Testing ten moments of two boson modes

The a are boson annihilation operators. Does any state have these means?
  (a) ⟨a₂⟩ = −0.3, ⟨a₁⁴⟩ = 0, ⟨a₁²a₂⟩ = 0, ⟨a₁†a₁⟩ = 0.4, ⟨a₂†a₂⟩ = 0.6, ⟨a₂†a₁²⟩ = 0.2, ⟨a₂†a₂²⟩ = 0, ⟨a₁†²a₁²⟩ = 0.2, ⟨a₂†²a₂²⟩ = 0.2, ⟨a₂†a₁²a₂⟩ = 0.4
  (b) ⟨a₂⟩ = 0.3, ⟨a₁⁴⟩ = 0, ⟨a₁²a₂⟩ = 0, ⟨a₁†a₁⟩ = 0.2, ⟨a₂†a₂⟩ = 0.4, ⟨a₂†a₁²⟩ = 0.8, ⟨a₂†a₂²⟩ = 0.3, ⟨a₁†²a₁²⟩ = 0.9, ⟨a₂†²a₂²⟩ = 0, ⟨a₂†a₁²a₂⟩ = 0.4
  (c) ⟨a₂⟩ = 0.5, ⟨a₁⁴⟩ = 0.2, ⟨a₁²a₂⟩ = 0.1, ⟨a₁†a₁⟩ = 0.55, ⟨a₂†a₂⟩ = 0.65, ⟨a₂†a₁²⟩ = 0, ⟨a₂†a₂²⟩ = 0, ⟨a₁†²a₁²⟩ = 0.2, ⟨a₂†²a₂²⟩ = 0, ⟨a₂†a₁²a₂⟩ = −0.3
  (d) ⟨a₂⟩ = 0, ⟨a₁⁴⟩ = 0.5, ⟨a₁²a₂⟩ = 0.4, ⟨a₁†a₁⟩ = 0.7, ⟨a₂†a₂⟩ = 0.8, ⟨a₂†a₁²⟩ = −0.2, ⟨a₂†a₂²⟩ = 1.3, ⟨a₁†²a₁²⟩ = 0.1, ⟨a₂†²a₂²⟩ = 0.8, ⟨a₂†a₁²a₂⟩ = 0.1

(a) For A = x₁·a₂† + x₂·a₁†² + x₃·a₁² + x₄·a₂†a₂ with real x, every state has ⟨A†A⟩ = xᵀMx ≥ 0. Here Mᵢⱼ is the real part of ⟨Oᵢ†Oⱼ⟩, for the operators O in A. The given means are real, so the adjoint of each operator has the same mean:
  M₁₁ = 1 + ⟨a₂†a₂⟩; M₁₂ = ⟨a₂†a₁²⟩; M₁₃ = ⟨a₁²a₂⟩; M₁₄ = ⟨a₂⟩ + ⟨a₂†a₂²⟩
  M₂₂ = 2 + 4⟨a₁†a₁⟩ + ⟨a₁†²a₁²⟩; M₂₃ = ⟨a₁⁴⟩; M₂₄ = ⟨a₂†a₁²a₂⟩
  M₃₃ = ⟨a₁†²a₁²⟩; M₃₄ = ⟨a₂†a₁²a₂⟩
  M₄₄ = ⟨a₂†a₂⟩ + ⟨a₂†²a₂²⟩
With the given numbers, M = [[1.6, 0.2, 0, −0.3], [0.2, 3.8, 0, 0.4], [0, 0, 0.2, 0.4], [−0.3, 0.4, 0.4, 0.8]]. No principal 2 × 2 minor is negative. Completing squares,
  10xᵀMx = 2(x₃ + 2x₄)² + (1/16)(16x₁ + 2x₂ − 3x₄)² + (1/2416)(302x₂ + 35x₄)² − (323/302)x₄².

The squared forms are independent, so a negative coefficient makes xᵀMx negative for some x, and no state has these means. For example, A = a₂† − 6a₁² + 3a₂†a₂ demands 1 + 6⟨a₂⟩ + 10⟨a₂†a₂⟩ − 12⟨a₁²a₂⟩ + 6⟨a₂†a₂²⟩ − 36⟨a₂†a₁²a₂⟩ + 36⟨a₁†²a₁²⟩ + 9⟨a₂†²a₂²⟩ ≥ 0, but 1 + 6·(−0.3) + 10·0.6 − 36·0.4 + 36·0.2 + 9·0.2 = −0.2.

(b) With the given numbers, M = [[1.4, 0.8, 0, 0.6], [0.8, 3.7, 0, 0.4], [0, 0, 0.9, 0.4], [0.6, 0.4, 0.4, 0.4]]. Completing squares,
  10xᵀMx = (1/9)(9x₃ + 4x₄)² + (2/7)(7x₁ + 4x₂ + 3x₄)² + (1/1589)(227x₂ + 4x₄)² − (734/2043)x₄².

No state has these means: A = a₂† + a₁² − 2a₂†a₂ demands 1 − 4⟨a₂⟩ + 5⟨a₂†a₂⟩ + 2⟨a₁²a₂⟩ − 4⟨a₂†a₂²⟩ − 4⟨a₂†a₁²a₂⟩ + ⟨a₁†²a₁²⟩ + 4⟨a₂†²a₂²⟩ ≥ 0, but 1 − 4·0.3 + 5·0.4 − 4·0.3 − 4·0.4 + 0.9 = −0.1.

(c) With the given numbers, M = [[1.65, 0, 0.1, 0.5], [0, 4.4, 0.2, −0.3], [0.1, 0.2, 0.2, −0.3], [0.5, −0.3, −0.3, 0.65]]. Completing squares,
  20xᵀMx = (1/33)(33x₁ + 2x₃ + 10x₄)² + (1/22)(44x₂ + 2x₃ − 3x₄)² + (1/4026)(122x₃ − 209x₄)² − (865/671)x₄².

No state has these means: A = a₂† − 3a₁² − 2a₂†a₂ demands 1 − 4⟨a₂⟩ + 5⟨a₂†a₂⟩ − 6⟨a₁²a₂⟩ − 4⟨a₂†a₂²⟩ + 12⟨a₂†a₁²a₂⟩ + 9⟨a₁†²a₁²⟩ + 4⟨a₂†²a₂²⟩ ≥ 0, but 1 − 4·0.5 + 5·0.65 − 6·0.1 + 12·(−0.3) + 9·0.2 = −0.15.

(d) With the given numbers, M = [[1.8, −0.2, 0.4, 1.3], [−0.2, 4.9, 0.5, 0.1], [0.4, 0.5, 0.1, 0.1], [1.3, 0.1, 0.1, 1.6]]. Completing squares,
  10xᵀMx = (4x₁ + 5x₂ + x₃ + x₄)² + (1/2)(2x₁ − 22x₂ + 9x₄)² − (1/102)(−190x₂ + 51x₄)² + (6932/51)x₂².

No state has these means: A = a₂† − 3a₁² − a₂†a₂ demands 1 − 2⟨a₂⟩ + 2⟨a₂†a₂⟩ − 6⟨a₁²a₂⟩ − 2⟨a₂†a₂²⟩ + 6⟨a₂†a₁²a₂⟩ + 9⟨a₁†²a₁²⟩ + ⟨a₂†²a₂²⟩ ≥ 0, but 1 + 2·0.8 − 6·0.4 − 2·1.3 + 6·0.1 + 9·0.1 + 0.8 = −0.1.